Bounds on the lowest ²B₂ and ⁴B₂ levels of three electrons on charges 3/2, 3/2, 3/2 and 1 (square, R = 1.5 bohr)

Three electrons move in the continuum around fixed point charges: X(1), X(2), X(3) and X(4) go round a square of side R, where R = 1.5. In atomic units Ĥ = h₁ + h₂ + h₃ + 1/r₁₂ + 1/r₁₃ + 1/r₂₃, with h = −∇²/2 − (3/2)/r_X(1) − (3/2)/r_X(2) − (3/2)/r_X(3) − 1/r_X(4). Energies omit the Coulomb energy among the centres, 2·(3/2)/1.5 + 2·(9/4)/1.5 + (3/2)/2.121 + (9/4)/2.121 ≈ 6.768. The point group is C2v, with X(1) at (0, 1.06, −0.10), X(2) at (0, 0, 0.96), X(3) at (0, −1.06, −0.10) and X(4) at (0, 0, −1.16). In each of the sectors ²B₂ (transforming like y) and ⁴B₂, the levels are E₀ ≤ E₁ ≤ …, with each multiplet counted once. Enclose E₀.

Bounds are rounded outwards (lower ones and ρ down, upper ones up). Percentage gaps come from the printed numbers.

The simplest bound unites the centres. With the hydrogen-like g_A = −∇²/2 − 5.5/r_A, h = (3/11)g_X(1) + (3/11)g_X(2) + (3/11)g_X(3) + (2/11)g_X(4), so dropping the repulsion and filling each g's shells gives at least −34.03125 for doublets (1s² 2s) and −22.6875 for quartets (1s 2s 2p). The states of h below −0.7 are counted by the eigenvalues above 1 of its Birman–Schwinger kernel. Expanding that in 1540 Sturmians, with a bound on the rest, shows that eigenvalue number 30 is at most 0.971, so there are only 29: 12×a₁ + 7×b₂ + 7×b₁ + 3×a₂. Gaussian orbitals |i⟩ approximate those, and 5×a₁ + 3×b₂ + a₂ + b₁ more allow for correlation. Bounds on their residuals prove h ≥ Σ eᵢ|i⟩⟨i| − 0.7(1 − P), where P projects on all 39. These are the main ones used below, with their radius about the centre of charge, their mean inverse distance from each kind of centre (which shows where they sit) and their e:

orbital | √⟨r²⟩ | ⟨1/r_X(1)⟩ | ⟨1/r_X(2)⟩ | ⟨1/r_X(4)⟩ | e
1a₁ | 1.13 | 0.94 | 1.10 | 0.74 | −4.024
1b₂ | 1.40 | 1.15 | 0.66 | 0.64 | −3.156
2a₁ | 1.42 | 0.70 | 1.21 | 0.90 | −2.962
1b₁ | 1.72 | 0.61 | 0.64 | 0.57 | −2.215
3a₁ | 1.7 | 0.82 | 0.67 | 0.94 | −2.124
4a₁ | 2.4 | 0.52 | 0.56 | 0.50 | −1.810
2b₂ | 2.2 | 0.56 | 0.58 | 0.52 | −1.658
1a₂ | 2.4 | 0.52 | 0.46 | 0.44 | −1.504
5a₁ | 2.4 | 0.48 | 0.52 | 0.48 | −1.486
3b₂ | 3.0 | 0.49 | 0.38 | 0.39 | −1.418

Without repulsion a configuration has its bare energy, the sum of its e. Bazley's projection restores part of the repulsion: by Cauchy–Schwarz, 1/r₁₂ is at least the operator that is (Q r₁₂ Q)⁻¹ on a set Q of orbital pairs and 0 elsewhere. One use of it is to split Ĥ into pairs, as half the sum of hᵢ + hⱼ + 2/rᵢⱼ. Each term is then above −6.108 (³B₂) as a triplet and −6.578 (¹A₁) as a singlet. That gives (3/4)(−6.108 − 6.578) ≥ −9.515 for doublets, which have on average 3/2 pairs of each kind, and (3/2)(−6.108) ≥ −9.162 for quartets, whose three pairs are all triplets. With the three projected repulsions kept together, a state with an electron outside P is only known to lie above the other two electrons' bound plus that electron's −0.7. That is a ceiling on the bounds, at −7.265 − 0.7 = −7.965 for doublets and −6.630 − 0.7 = −7.330 for quartets. With all pairs in Q, the sectors with the lowest bounds are:

sector | lowest configuration | bare | configurations | E₀ ≥
²B₂ | (1a₁)² 1b₂ | −4.024 − 4.024 − 3.156 = −11.204 | 5108 | −9.191
²A₁ | (1a₁)² 2a₁ | −4.024 − 4.024 − 2.962 = −11.010 | 5332 | −9.010
²B₁ | (1a₁)² 1b₁ | −4.024 − 4.024 − 2.215 = −10.263 | 4768 | −8.421
²A₂ | (1a₁)² 1a₂ | −4.024 − 4.024 − 1.504 = −9.552 | 4552 | ceiling
⁴B₂ | 1a₁ 1b₂ 2a₁ | −4.024 − 3.156 − 2.962 = −10.142 | 2364 | −8.485
⁴A₂ | 1a₁ 1b₂ 1b₁ | −4.024 − 3.156 − 2.215 = −9.395 | 2200 | −7.829
⁴B₁ | 1a₁ 2a₁ 1b₁ | −4.024 − 2.962 − 2.215 = −9.201 | 2232 | −7.630
⁴A₁ | 1a₁ 2a₁ 3a₁ | −4.024 − 2.962 − 2.124 = −9.110 | 2343 | −7.559

The next bare energies in ²B₂ are 1a₁ 1b₂ 2a₁ at −10.142, (1a₁)² 2b₂ at −9.706 and (1a₁)² 3b₂ at −9.466. The next bare energies in ⁴B₂ are 1a₁ 1b₂ 3a₁ at −9.304, 1a₁ 1b₂ 4a₁ at −8.990 and 1a₁ 1b₂ 5a₁ at −8.666. With Q limited to pairs of the lowest orbitals (64 s in all), the ceiling and the first two levels' bounds are:

orbitals | ²B₂ ceiling | E₀ ≥ | E₁ ≥ | ⁴B₂ ceiling | E₀ ≥ | E₁ ≥
2 | −8.039 | −9.637 | −9.397 | −7.687 | −9.637 | −8.799
3 | −8.024 | −9.335 | −8.983 | −7.373 | −8.798 | −8.598
4 | −8.020 | −9.331 | −8.979 | −7.373 | −8.798 | −8.598
6 | −8.000 | −9.287 | −8.959 | −7.357 | −8.570 | −8.144
9 | −7.999 | −9.274 | −8.718 | −7.353 | −8.551 | −8.026
13 | −7.994 | −9.259 | −8.390 | −7.349 | −8.537 | −7.813
29 | −7.987 | −9.243 | −8.372 | −7.344 | −8.523 | −7.791
34 | −7.973 | −9.217 | −8.344 | −7.337 | −8.502 | −7.755
39 | −7.965 | −9.191 | −8.320 | −7.330 | −8.485 | −7.746

For a normalized ψ of K symmetrized correlated Gaussians, λ = ⟨Ĥ⟩ is an upper bound and r = (Ĥ − λ)ψ is the residual. If λ < ρ ≤ E₁, then (Ĥ − E₀)(Ĥ − ρ) ≥ 0, which gives Temple's E₀ ≥ λ − ‖r‖²/(ρ − λ). Even with half its kinetic energy, h is certified to stay above −5.2. So with T the electrons' kinetic energy and any s > 0, Ĥ + c ≥ (T + s)/2 for c = 15.6 + s/2. Dividing the product by Ĥ + c discounts the residual's short wavelengths, and gives the weighted bound E₀ ≥ λ − μ(ρ + c)/(ρ − λ) for a certified μ ≥ 2⟨r|(T + s)⁻¹|r⟩. Both norms are rounded up far enough to cover the rounding of λ.

²B₂ has ρ = −8.32, s = 2 and c = 16.6:

K | λ | ‖r‖² | μ | Temple's bound | weighted bound | seconds
2 | −8.870 | 5.18 | 0.396 | −18.29 | −14.832 | 0.3
4 | −8.996 | 4.14 | 0.211 | −15.13 | −11.581 | 0.6
8 | −9.065 | 3.71 | 0.112 | −14.05 | −10.310 | 1.2
16 | −9.102 | 2.35 | 0.0508 | −12.11 | −9.640 | 2.9
32 | −9.119 | 1.71 | 0.0211 | −11.26 | −9.338 | 10
64 | −9.1263 | 1.02 | 0.00768 | −10.40 | −9.2052 | 33
128 | −9.1288 | 0.565 | 0.00247 | −9.828 | −9.1541 | 120

In the last row ρ − λ = 0.8088, so the weighted bound subtracts 0.00247·8.28/0.8088 ≤ 0.0253.

⁴B₂ has ρ = −7.746, s = 2 and c = 16.6:

K | λ | ‖r‖² | μ | Temple's bound | weighted bound | seconds
2 | −8.164 | 5.52 | 0.421 | −21.4 | −17.082 | 0.3
4 | −8.311 | 4.88 | 0.219 | −16.95 | −11.743 | 0.6
8 | −8.401 | 3.56 | 0.101 | −13.84 | −9.767 | 1.3
16 | −8.436 | 2.38 | 0.0449 | −11.89 | −9.013 | 3.0
32 | −8.452 | 1.64 | 0.0166 | −10.78 | −8.661 | 9.3
64 | −8.4579 | 0.873 | 0.00515 | −9.69 | −8.5220 | 33
128 | −8.4597 | 0.466 | 0.00131 | −9.113 | −8.4760 | 120

In the last row ρ − λ = 0.7137, so the weighted bound subtracts 0.00131·8.854/0.7137 ≤ 0.0163.

Here are the lower bounds together. In brackets is each one's gap to the best upper bound, relative to the ionization energy (the ion's ground energy, from a separate trial function, less this level's upper bound: −7.234 + 9.128 = 1.894 for ²B₂) and the mean electron repulsion (1.599 for ⁴B₂).

method | ²B₂ | ⁴B₂
united centres | −34.032 (1315%) | −22.688 (890%)
bare | −11.204 (110%) | −10.142 (105%)
pairs | −9.515 (20%) | −9.162 (44%)
Bazley, 39 orbitals | −9.191 (3.3%) | −8.485 (1.6%)
Temple | −9.828 (37%) | −9.113 (41%)
weighted | −9.1541 (1.3%) | −8.4760 (1.0%)
E₀ ∈ | [−9.1541, −9.1288] | [−8.4760, −8.4597]

⁴B₂ − ²B₂ is in [0.6528, 0.6944], and the first row whose bound on ⁴B₂ proves that order is "Bazley, 39 orbitals". Adding at least 6.767 for the centres puts ²B₂ above −2.388, at least 0.987 above separated centres with one 1s electron on a charge 3/2, one 1s electron on another charge 3/2 and one 1s electron on another charge 3/2 (−9/8 − 9/8 − 9/8 = −3.375). Adding at least 6.767 for the centres puts ⁴B₂ above −1.709, at least 1.666 above separated centres with one 1s electron on a charge 3/2, one 1s electron on another charge 3/2 and one 1s electron on another charge 3/2. The lowest doublet is ²B₂, as the same methods give ²A₁ ≥ −9.010, ²B₁ ≥ −8.421 and at least −7.965 in every other sector. The lowest quartet is ⁴B₂, as the same methods give ⁴A₂ ≥ −7.829, ⁴B₁ ≥ −7.630 and ⁴A₁ ≥ −7.559. The last trial functions have these means, which are not bounds (Σ runs over the electrons or their pairs, and equivalent centres are averaged):

state | kinetic energy | r₁₂ | Σ1/rᵢⱼ | Σ1/r_X(1) | Σ1/r_X(2) | Σ1/r_X(4)
²B₂ | 3.755 | 1.92 | 1.905 | 2.888 | 2.697 | 2.080
⁴B₂ | 4.425 | 2.12 | 1.599 | 2.685 | 2.816 | 2.205